Frustrated array of π junctions on the cross-linked ladder: moment bootstrap

On the infinite cross-linked ladder (two legs, with both diagonals in every square), each site has a phase θ and an integer charge n = −i∂/∂θ. A site has 2 leg bonds, 1 rung bond and 2 diagonal bonds. With θ_ij = θ_i − θ_j,
H = ½ Σ n_i² + ¼ Σ_leg cos θ_ij + ¾ Σ_rung cos θ_ij + ¾ Σ_diagonal cos θ_ij.
Bound the ground-state energy per site, e.

Bounds and proved ranges are rounded outwards (lower ends down, upper ends up). Gaps come from the rounded bounds.

A first lower bound is an uncertainty relation. Let C + iS = −¼ Σ_leg exp i(θ − θ_j) − ¾ exp i(θ − θ_rung) − ¾ Σ_diagonal exp i(θ − θ_j) around a site, so that C² + S² ≤ 121/16. For A = n − i(0.4)S, A†A ≥ 0 reads n² ≥ 0.4C − 0.16S². A site's energy is at least ½n² − ½C ≥ 0.08C² − 0.3C − 0.605, so e ≥ −0.88625.

Trial states give the upper bounds −0.2822 from a mean-field product with |⟨exp iθ⟩| = 0.78; −0.3105 from a product of clusters of 4 sites; −0.3085, −0.3259, −0.3304 and −0.3311 from matrix-product states of bond dimension 2, 4, 8 and 12.

The bootstrap works with the moments of a large periodic lattice's ground state, which stays a ground state when averaged over the space group, complex conjugation, the global phase and (θ, n) → (−θ, −n). Let 1 be a neighbour of site 0 across a leg bond, 2 be a neighbour across a rung bond and 3 be a neighbour across a diagonal bond, with a prime for another such neighbour, and average over the choices. Products are Weyl-ordered. Then
e = ½⟨n²⟩ + ¼⟨cos(θ₀ − θ₁)⟩ + (3/8)⟨cos(θ₀ − θ₂)⟩ + ¾⟨cos(θ₀ − θ₃)⟩.
Minimizing this under constraints that the ground state obeys gives a lower bound. For any operators O, the matrix ⟨O†O′⟩ is positive (positivity), and ⟨[H, O]⟩ = 0 (stationarity). As no O can lower the energy, the matrix G(O, O′) = ½⟨O†[H, O′] + O′†[H, O]⟩ is positive too (stability). For example,
⟨[H, n₀ exp i(θ₀ − θ₁)]⟩ = 1/8 + (1/8)⟨cos(θ₁ − θ₁′)⟩ + (3/8)⟨cos(θ₁ − θ₂)⟩ + ¾⟨cos(θ₁ − θ₃)⟩ − ⟨n₀n₁ cos(θ₀ − θ₁)⟩ + ⟨n₀² cos(θ₀ − θ₁)⟩ − (1/8)⟨cos(2θ₀ − 2θ₁)⟩ − (1/8)⟨cos(2θ₀ − θ₁ − θ₁′)⟩ − (3/8)⟨cos(2θ₀ − θ₁ − θ₂)⟩ − ¾⟨cos(2θ₀ − θ₁ − θ₃)⟩ = 0
⟨[H, n₀ exp i(θ₀ − θ₂)]⟩ = 3/8 + ¼⟨cos(θ₁ − θ₂)⟩ + ¾⟨cos(θ₂ − θ₃)⟩ − ⟨n₀n₂ cos(θ₀ − θ₂)⟩ + ⟨n₀² cos(θ₀ − θ₂)⟩ − (3/8)⟨cos(2θ₀ − 2θ₂)⟩ − ¼⟨cos(2θ₀ − θ₁ − θ₂)⟩ − ¾⟨cos(2θ₀ − θ₂ − θ₃)⟩ = 0
G(n, n) = −¼⟨cos(θ₀ − θ₁)⟩ − (3/8)⟨cos(θ₀ − θ₂)⟩ − ¾⟨cos(θ₀ − θ₃)⟩
G(exp(iθ), exp(iθ)) = 1/2
G(n exp(iθ), n exp(iθ)) = 1/8 + (3/2)⟨n²⟩ − ¼⟨cos(θ₀ − θ₁)⟩ − (3/8)⟨cos(θ₀ − θ₂)⟩ − ¾⟨cos(θ₀ − θ₃)⟩
G(exp(iθ), n exp(iθ)) = 1/4 + ⟨n²⟩

The first rung is positivity for the operators 1, n₀, and n_j and exp ±iθ_0j for the 5 neighbours j of site 0. Later rungs add stationarity and stability, which grow with the moments in use, and these groups of operators (not counting any that the first rung has):
phases (30 operators): exp iθ within seven steps
far (32 operators): n and exp iθ_ij on bonds with an end within one step
two-step (28 operators): exp iθ_ik for two-step paths ijk that contain site 0
doubles (70 operators): exp 2iθ_ij on bonds at site 0, and exp ±i(θ_ji + θ_jk) for paths ijk that contain site 0
kicks (32 operators): exp iθ_i times 1, n_i, n_j or exp iθ_ij on the same bonds
currents (20 operators): n_i exp ±iθ_ij there
Each dual certificate is checked in interval arithmetic. Its residual is controlled by a priori bounds from ⟨n²⟩ ≤ 2.8, which holds because e is at most the energy of n = 0.

Each row keeps the earlier constraints. Where there was a choice, the first column shows the gap that each candidate would leave, and the best was taken. Gaps to −0.3311 are relative to the best trial state's gain over the state n = 0, which is 0.3311.
gap if added | added | moments | largest matrix | e ≥ | gap | seconds (other candidates excluded)
– | first rung | 20 | 17 | −0.4309 | 30% | 0.02
phases 30%, far 26%, two-step 25%, doubles 14%, kicks 14%, currents 14%, stationarity 30%, stability 30% | kicks | 71 | 32 | −0.3778 | 14% | 0.03
phases 11%, far 12%, two-step 13%, doubles 14%, currents 14%, stationarity 14%, stability 14% | phases | 155 | 56 | −0.3679 | 11% | 0.07
far 11%, two-step 11%, doubles 10%, currents 11%, stationarity 11%, stability 11% | doubles | 465 | 87 | −0.3656 | 10% | 0.3
far 9.9%, two-step 10%, currents 6.9%, stationarity 10%, stability 9.8% | currents | 493 | 107 | −0.3541 | 6.9% | 0.5
far 6.1%, two-step 6.0%, stationarity 6.7%, stability 6.4% | two-step | 620 | 135 | −0.3510 | 6.0% | 0.9
far 5.8%, stationarity 5.9%, stability 5.5% | stability | 1494 | 135 | −0.3493 | 5.5% | 5
far 5.1%, stationarity 5.0% | stationarity | 1494 | 135 | −0.3478 | 5.0% | 6
– | far | 1714 | 155 | −0.3463 | 4.6% | 9
The last rung has 155 stationarity equations. Its gap is 6.8% without doubles, 6.1% without currents, 5.6% without stability, 5.1% without stationarity, 5.0% without far, 4.7% without two-step and still 4.6% without phases or without kicks.

Some optimal moments of the first and last rungs follow. They are uncertified, and quantities at an optimum use their unrounded values. Extremizing a moment on the last rung, with the energy held below the best trial state's, proves a range for it. A dash marks a first-rung moment that isn't in e, or a range that wasn't calculated.
moment | first rung | last rung | proved range
⟨n²⟩ | 0.32 | 0.45 | 0.37 to 0.53
⟨cos(θ₀ − θ₁)⟩ | 0.51 | 0.55 | 0.32 to 0.61
⟨cos(θ₀ − θ₂)⟩ | −0.58 | −0.61 | −0.67 to −0.40
⟨cos(θ₀ − θ₃)⟩ | −0.666 | −0.641 | –
⟨n₀n₁⟩ | – | 0.002 | –
⟨cos(2θ₀ − 2θ₁)⟩ | – | 0.088 | –
At the last optimum, G(exp(iθ), n exp(iθ))² ≤ G(exp(iθ), exp(iθ)) G(n exp(iθ), n exp(iθ)) reads 0.703² ≤ 0.500 × 1.38. In all, −0.3463 ≤ e ≤ −0.3311. Fitted to the last rung's moments, the operator A ≈ n₀ − 0.043i Σ_leg sin θ_0j + 0.44i Σ_rung sin θ_0j + 0.52i Σ_diagonal sin θ_0j + 0.03i Σ_leg sin 2θ_0j + 0.072i Σ_rung sin 2θ_0j + 0.09i Σ_diagonal sin 2θ_0j has ⟨A†A⟩ = 0.0097 before rounding, against 0.45 for its first term alone, so its square is a nearly tight constraint.

With kicks, phases, doubles, currents and two-step added, at other Josephson couplings:
factor | e ≥ | trial state's e | ⟨n²⟩
1/4 | −0.0257 | −0.0238 | 0.027 to 0.083
1/2 | −0.103 | −0.088 | 0.08 to 0.34
2 | −0.971 | −0.953 | 0.53 to 0.90
4 | −2.366 | −2.349 | 0.87 to 1.28